Is Seidl's plan optimal for four electrons with a softened Coulomb repulsion?

On a continuous line, the unit cells from x = 0 to 13 have constant densities ρ = A 0.1, B 0.1, C 0.2, D 0.3, E 0.4, F 0.6, G 0.6, H 0.6, J 0.4, K 0.3, L 0.2, M 0.1, P 0.1. Pairs at distance d repel with w = 1/√(d² + 36). V is the least mean repulsion of any plan, a joint distribution of the 4 positions with density ρ.

Bounds on V are rounded outwards (lower ones down, upper ones up), and percentages come from the printed numbers. Numbers after “at least” are rounded down, and those after “within” up, as is the constant κ.

With ∫xρ = 26 and ∫x²ρ ≈ 197.73, the mean d² of a pair is at most (2/3)(197.73 − 676/4) ≈ 19.2, which would need a fixed centre of mass. As w is falling and convex in d², V ≥ 0.807.

The running totals of ρ are 0.1, 0.2, 0.4, 0.7, 1.1, 1.7, 2.3, 2.9, 3.3, 3.6, 3.8, 3.9, 4. Seidl's plan puts particles where they reach t, t + 1, t + 2 and t + 3, for t uniform in (0, 1), moving linearly through
t | positions | repulsion, at the unrounded positions
0 | 0, 4.75, 6.5, 8.25 | 0.806
0.1 | 1, 5, 6.67, 8.5 | 0.828
0.2 | 2, 5.17, 6.83, 8.75 | 0.850
0.3 | 2.5, 5.33, 7, 9 | 0.858
0.4 | 3, 5.5, 7.17, 9.33 | 0.863
0.6 | 3.67, 5.83, 7.5, 10 | 0.863
0.7 | 4, 6, 7.67, 10.5 | 0.858
0.8 | 4.25, 6.17, 7.83, 11 | 0.850
0.9 | 4.5, 6.33, 8, 12 | 0.828
1 | 4.75, 6.5, 8.25, 13 | 0.806
Integrating over t gives V ≤ 0.846760. The plan would be optimal if w were convex in d, but w is concave below d ≈ 4.24. The tangent at d = 7.64 stays under w down to 0, and using it on that stretch makes w convex and gives V ≥ 0.813827. The two differ because neighbours come within 1.67.

A plan on cell centres becomes a continuous one, with the same distances, when all particles slide together across their cells. This one gives V ≤ 0.8439:
probability | cells | d | repulsion, rounded
0.1 | AFHJ | 5, 7, 8, 2, 3, 1 | 0.1280 + 0.1085 + 0.1000 + 0.1581 + 0.1491 + 0.1644 = 0.8081
0.1 | BGHJ | 5, 6, 7, 1, 2, 1 | 0.1280 + 0.1179 + 0.1085 + 0.1644 + 0.1581 + 0.1644 = 0.8413
0.2 | CGGL | 4, 4, 8, 0, 4, 4 | 0.1387 + 0.1387 + 0.1000 + 0.1667 + 0.1387 + 0.1387 = 0.8215
0.3 | DFHK | 2, 4, 6, 2, 4, 2 | 0.1581 + 0.1387 + 0.1179 + 0.1581 + 0.1387 + 0.1581 = 0.8696
0.1 | EEJJ | 0, 4, 4, 4, 4, 0 | 0.1667 + 0.1387 + 0.1387 + 0.1387 + 0.1387 + 0.1667 = 0.8882
0.1 | EFGM | 1, 2, 7, 1, 6, 5 | 0.1644 + 0.1581 + 0.1085 + 0.1644 + 0.1179 + 0.1280 = 0.8413
0.1 | EFHP | 1, 3, 8, 2, 7, 5 | 0.1644 + 0.1491 + 0.1000 + 0.1581 + 0.1085 + 0.1280 = 0.8081

For a lower bound, take any plan and round each coordinate up or down at random, independently and without bias, to a mesh of spacing h. That adds a variance of h²/6 on average, so if w″ ≤ κ the repulsion rises by at most κh²/6 for each pair, or κh² in all. Here w″ peaks at d² = 54, and κ = 0.000937 suffices. Whatever the plan, each cell's weight goes equally to its ends, giving node occupations m. So for any potential u on the nodes, the rounded plan costs at least the mesh bound, Σmu + min(repulsion − Σu), minimized over all their configurations. For h = 1, with an optimal u rounded:
x = 0, 1, 2, 3, 4, 5, 6, 7, 8, 9, 10, 11, 12, 13: m = 0.05, 0.1, 0.15, 0.25, 0.35, 0.5, 0.6, 0.6, 0.5, 0.35, 0.25, 0.15, 0.1, 0.05; u = 0.0031, 0.0302, 0.0595, 0.089, 0.1165, 0.1366, 0.1463, 0.1452, 0.1345, 0.1134, 0.0855, 0.056, 0.0271, 0
Rounded down, Σmu is 0.45775 and the minimum is 0.38225, with particles at 4, 5, 8 and 9.

Finer meshes, with upper bounds from sliding plans across cells of side h (the best of which stands for V in gap/V), give
h | nodes | mesh bound | κh², rounded up | V ≥ | V ≤ | gap/V | time
1 | 14 | 0.8400 | 0.0010 | 0.8390 | 0.8439 | 0.58% | 0.02 s
1/2 | 27 | 0.84174 | 0.00024 | 0.84150 | 0.84262 | 0.13% | 0.03 s
1/4 | 53 | 0.842139 | 0.000059 | 0.842080 | 0.842364 | 0.034% | 0.3 s
1/8 | 105 | 0.842240 | 0.000015 | 0.842225 | 0.842298 | 0.0087% | 2 s

In the finest mesh plan, particles can coincide, and the centre of mass has variance 0.24, against 0.74 in Seidl's. A particle's mean distance to its nearest neighbour, by its cell, is (uncertified)
cell | A | B | C | D | E | F | G | H | J | K | L | M | P
Seidl's plan | 4.38 | 3.58 | 2.83 | 2.25 | 1.83 | 1.67 | 1.68 | 1.67 | 1.83 | 2.25 | 2.83 | 3.58 | 4.38
mesh plan | 5.40 | 4.54 | 3.58 | 2.16 | 0.65 | 1.58 | 0.55 | 1.58 | 0.65 | 2.15 | 3.59 | 4.54 | 5.40

The best of these bounds are 0.842225 ≤ V ≤ 0.842298, so Seidl's plan is too high by at least 0.52%. Changing the range in w = 1/√(d² + s), and taking the better of the mesh h = 1/8 and the bounds from Seidl's plan:
s | V ≥ | V ≤ | Seidl's plan | which is
4 | 1.57968 | 1.58001 | 1.58001 | within 0.021%, but not proved optimal
12.25 | 1.20979 | 1.21001 | 1.21262 | too high by at least 0.21%
90.25 | 0.58041 | 0.58045 | 0.58326 | too high by at least 0.48%
324 | 0.324339 | 0.324345 | 0.325095 | too high by at least 0.23%